A local energy with a node for a well with exponential walls

(a) A particle on the line has H = −d²/dx² + V with V = (1/2)e^(−2x) − (1/4)e^x + 2e^(2x) (ħ²/2m = 1). E₀ < E₁ < … are its levels. Bound the excited level E₁.
(b) As in (a), with V = (1/2)e^(−2x) − (1/2)e^x + 2e^(2x).

Bounds are rounded outwards (lower ones down, upper ones up). Gaps and percentages come from the rounded numbers as printed.

(a) Put y = e^(−x) > 0, so that y′ = −y and V = y²/2 − 1/(4y) + 2/y².

Let ξ = P exp(−∫W dx) have one node. States that vanish at ξ's node form a subspace of codimension one, on which Barta's argument works on each side, so E₁ ≥ inf U with U = Hξ/ξ = V + W′ − W² + (2WP′ − P″)/P. W is chosen to cancel the pole, and primes mean d/dx.

Take P = y − 7/4 and W = 7/(6y) − 2y/3. Then
  2WP′ − P″ = 4y²/3 − y − 7/3 = (4y/3 + 4/3)(y − 7/4)
  V + W′ − W² = y²/18 + 2y/3 + 14/9 + 11/(12y) + 23/(36y²)
  U = y²/18 + 2y + 26/9 + 11/(12y) + 23/(36y²)
  y²(U − 155/24) = y⁴/18 + 2y³ − 257y²/72 + 11y/12 + 23/36 = (y − 1)²(y²/18 + 19y/9 + 43/72) + 1/24 ≥ 0
so E₁ ≥ 155/24 > 6.45.

Take P = y − 3/2 and W = −2y/3 − 5/12 + 11/(8y). Then
  2WP′ − P″ = 4y²/3 − y/6 − 11/4 = (4y/3 + 11/6)(y − 3/2)
  V + W′ − W² = y²/18 + y/9 + 239/144 + 109/(48y) + 7/(64y²)
  U = y²/18 + 13y/9 + 503/144 + 109/(48y) + 7/(64y²)
  y²(U − 29/4) = y⁴/18 + 13y³/9 − 541y²/144 + 109y/48 + 7/64 = y(y − 5/4)²(y/18 + 19/12) + (11/96)(y − 39/44)² + 109/5632 ≥ 0
so E₁ ≥ 29/4 = 7.25.

Upper bound. The eigenvalues of H on any two-dimensional subspace, its Ritz values, lie above E₀ and E₁ in turn. Take φ = y³ e^(−2y) and the orthogonal χ = (y − 3/2)φ. Matrix elements are taken as (g, Hh) = ∫(g′h′ + Vgh). Averaging over the normalized φ², ⟨yⁿ⁺¹⟩/⟨yⁿ⟩ = (n + 6)/4, so ⟨1/y²⟩ = 4/5, ⟨1/y⟩ = 4/5, ⟨y⟩ = 3/2, ⟨y²⟩ = 21/8, ⟨y³⟩ = 21/4 and ⟨y⁴⟩ = 189/16. Then
  (φ, Hφ) = ⟨9y²/2 − 12y + 9 − 1/(4y) + 2/y²⟩ = 189/16 − 18 + 9 − 1/5 + 8/5 = 337/80
  (φ, Hχ) = ⟨9y³/2 − 83y²/4 + 30y − 55/4 + 19/(8y) − 3/y²⟩ = 189/8 − 1743/32 + 45 − 55/4 + 19/10 − 12/5 = −3/32
  (χ, Hχ) = ⟨9y⁴/2 − 59y³/2 + 545y²/8 − 253y/4 + 23 − 105/(16y) + 9/(2y²)⟩ = 1701/32 − 1239/8 + 11445/64 − 759/8 + 23 − 21/4 + 18/5 = 1147/320
  ‖χ‖² = ⟨y² − 3y + 9/4⟩ = 21/8 − 9/2 + 9/4 = 3/8
The Ritz values solve (E − 337/80)(E − 1147/120) = 3/128, so E₀ ≤ 661/96 − √((1283/480)² + 3/128) < 4.21 and E₁ ≤ 661/96 + √((1283/480)² + 3/128) < 9.57.

So 7.25 ≤ E₁ ≤ 9.57, a gap of 48% of the spacing E₁ − E₀ (4.81). Numerically (uncertified) E₁ ≈ 8.835. On the same scale the lower bounds 6.45 and 7.25 miss it by 50% and 33%, and the upper by 15%.

(b) Put y = e^(−x) > 0, so that y′ = −y and V = y²/2 − 1/(2y) + 2/y².

Take P = y − 5/3 and W = 55/(54y) − 2y/3. Then
  2WP′ − P″ = 4y²/3 − y − 55/27 = (4y/3 + 11/9)(y − 5/3)
  V + W′ − W² = y²/18 + 2y/3 + 110/81 + 14/(27y) + 2807/(2916y²)
  U = y²/18 + 2y + 209/81 + 14/(27y) + 2807/(2916y²)
  y²(U − 482/81) = y⁴/18 + 2y³ − 91y²/27 + 14y/27 + 2807/2916 = (y − 1)²(y²/18 + 19y/9 + 43/54) + 485/2916 ≥ 0
so E₁ ≥ 482/81 > 5.95.

Take P = y − 7/5 and W = −7y/10 − 1/2 + 343/(250y). Then
  2WP′ − P″ = 7y²/5 − 343/125 = (7y/5 + 49/25)(y − 7/5)
  V + W′ − W² = y²/100 + 4177/2500 + 561/(250y) + 7351/(62500y²)
  U = y²/100 + 7y/5 + 9077/2500 + 561/(250y) + 7351/(62500y²)
  y²(U − 181/25) = y⁴/100 + 7y³/5 − 9023y²/2500 + 561y/250 + 7351/62500 = y(y − 13/10)²(y/100 + 713/500) + (163/2000)(y − 6/5)² + 1483y/50000 + 4/15625 ≥ 0
so E₁ ≥ 181/25 = 7.24.

Upper bound. Take φ = y³ e^(−2y) and the orthogonal χ = (y − 3/2)φ. Averaging over the normalized φ², ⟨yⁿ⁺¹⟩/⟨yⁿ⟩ = (n + 6)/4, so ⟨1/y²⟩ = 4/5, ⟨1/y⟩ = 4/5, ⟨y⟩ = 3/2, ⟨y²⟩ = 21/8, ⟨y³⟩ = 21/4 and ⟨y⁴⟩ = 189/16. Then
  (φ, Hφ) = ⟨9y²/2 − 12y + 9 − 1/(2y) + 2/y²⟩ = 189/16 − 18 + 9 − 2/5 + 8/5 = 321/80
  (φ, Hχ) = ⟨9y³/2 − 83y²/4 + 30y − 14 + 11/(4y) − 3/y²⟩ = 189/8 − 1743/32 + 45 − 14 + 11/5 − 12/5 = −7/160
  (χ, Hχ) = ⟨9y⁴/2 − 59y³/2 + 545y²/8 − 127y/2 + 95/4 − 57/(8y) + 9/(2y²)⟩ = 1701/32 − 1239/8 + 11445/64 − 381/4 + 95/4 − 57/10 + 18/5 = 1123/320
  ‖χ‖² = ⟨y² − 3y + 9/4⟩ = 21/8 − 9/2 + 9/4 = 3/8
The Ritz values solve (E − 321/80)(E − 1123/120) = 49/9600, so E₀ ≤ 3209/480 − √((1283/480)² + 49/9600) < 4.02 and E₁ ≤ 3209/480 + √((1283/480)² + 49/9600) < 9.36.

So 7.24 ≤ E₁ ≤ 9.36, a gap of 44% of the spacing E₁ − E₀ (4.77). Numerically (uncertified) E₁ ≈ 8.600. On the same scale the lower bounds 5.95 and 7.24 miss it by 56% and 29%, and the upper by 16%.